The mixture A₂BC in a three-dimensional trap, with Gaussian forces

Two bosons A of mass 4, one particle B of mass 2 and one particle C of mass 3 move in ℝ³, each with p²/2m + ½mx² (ħ = ω = 1). A pair at distance r has V = 2 exp(−r²/4) for AA, V = −3 exp(−r²/4) for AB, V = −2 exp(−r²/4) for AC and V = exp(−r²/4) for BC. E is the ground-state energy.

Bounds, including those on the pairs' levels, are rounded outwards (lower ones down, upper ones up). The gap and percentages come from the printed numbers.

The total mass is 8 + 2 + 3 = 13. Post's identity makes H − 3/2 a sum of pair terms ½wp² + ½kr² + V, with k = mm′/13 and w = (m + m′)²/(13mm′). Bazley's projection certifies their levels.
pair | number | k | w | √(wk) | first order | level ≥
AA | 1 | 16/13 | 4/13 | 0.6154 | 0.9231 + 1.6761 | 2.5439
AB | 2 | 8/13 | 9/26 | 0.4615 | 0.6923 − 2.3183 | −1.7727
AC | 2 | 12/13 | 49/156 | 0.53846 | 0.8077 − 1.6306 | −0.8707
BC | 1 | 6/13 | 25/78 | 0.3846 | 0.5769 + 0.7529 | 1.2877
So E ≥ 1.5 + 2.5439 − 2 × 1.7727 − 2 × 0.8707 + 1.2877 = 0.0448.

The internal kinetic energy of A₂ can be reshared, since any normalized mix of pᵢ − P/N, pⱼ − P′/N′ and two species' relative momentum is conjugate to r, with P and P′ their total momenta. A share s from N bosons of total mass M gives like pairs w = 4s/M, and n unlike pairs √w = Σ√(s(N − 1)²/Mn) + √((M + M′)²/13MM′n). A gives 0.22 (was 8/13) to AA, 0.39 (was 2/13) to AB and 0.39 (was 3/13) to AC (0.30 s to optimize).
pair | w, rounded down | √(wk) | first order | level ≥
AA | 0.22 × 1/2 ≥ 0.11000 | 0.3679 | 0.5519 + 1.7950 | 2.3016
AB | [√(0.39 × 1/16) + √(25/104)]² ≥ 0.41785 | 0.50709 | 0.7606 − 2.2652 | −1.6574
AC | [√(0.39 × 1/16) + √(121/624)]² ≥ 0.35578 | 0.57307 | 0.8596 − 1.6108 | −0.8004
BC | 25/78 ≥ 0.32051 | 0.3846 | 0.5769 + 0.7529 | 1.2877
Now E ≥ 1.5 + 2.3016 − 2 × 1.6574 − 2 × 0.8004 + 1.2877 = 0.1737.

From above take exp(−½Σar²), with a = 0.947 for AA, 1.04 for AB, 1.23 for AC and 0.354 for BC. A pair has ⟨r²⟩ = (3/2)R and ⟨exp(−r²/4)⟩ = (1 + R/4)^(−3/2), where R is its resistance in a network of conductances a. Modes within A have stiffness 2 × 0.947 + 1 × 1.04 + 1 × 1.23 = 4.164. Energies are rounded up.
pair | R | (3/4)a(1/m + 1/m′) | (3/4)kR | ⟨V⟩ | all such pairs
AA | 2/4.164 ≈ 0.4803 | 0.3552 | 0.4434 | 1.6872 | 2.4858
AB | (1/2)/4.164 + 1/2.3895 ≈ 0.5386 | 0.5850 | 0.2486 | −2.4821 | −3.2970
AC | (1/2)/4.164 + 1/2.7625 ≈ 0.4821 | 0.5382 | 0.3338 | −1.6861 | −1.6282
BC | 1/1.481 ≈ 0.6752 | 0.2213 | 0.2338 | 0.7914 | 1.2465
With the centre of mass, E ≤ 0.3071.

So 0.1737 ≤ E ≤ 0.3071. The gap 0.1334 is 1.2% of the trial state's Σ|⟨V⟩| = 10.8, and resharing closed 49% of Post's. Gaussians of the unrounded widths overshoot the reshared levels by totals of 0.0008 for AA, 0.0116 for AB, 0.0032 for AC and 0.0935 for BC, leaving 0.0243 for the trial state's extra kinetic energy and rounding. Attraction wins, as E is below the free 6. Without the trap this state has internal energy −3.034 or less, so some of the atoms bind by themselves.

Changing only AB gives:
V for AB | A's share to AB | Post | reshared | upper
3 exp(−r²/4) | 0.04 | 8.832 | 8.925 | 9.179
−1.5 exp(−r²/4) | 0.3 | 2.568 | 2.659 | 2.753
−6 exp(−r²/4) | 0.54 | −5.188 | −4.968 | −4.759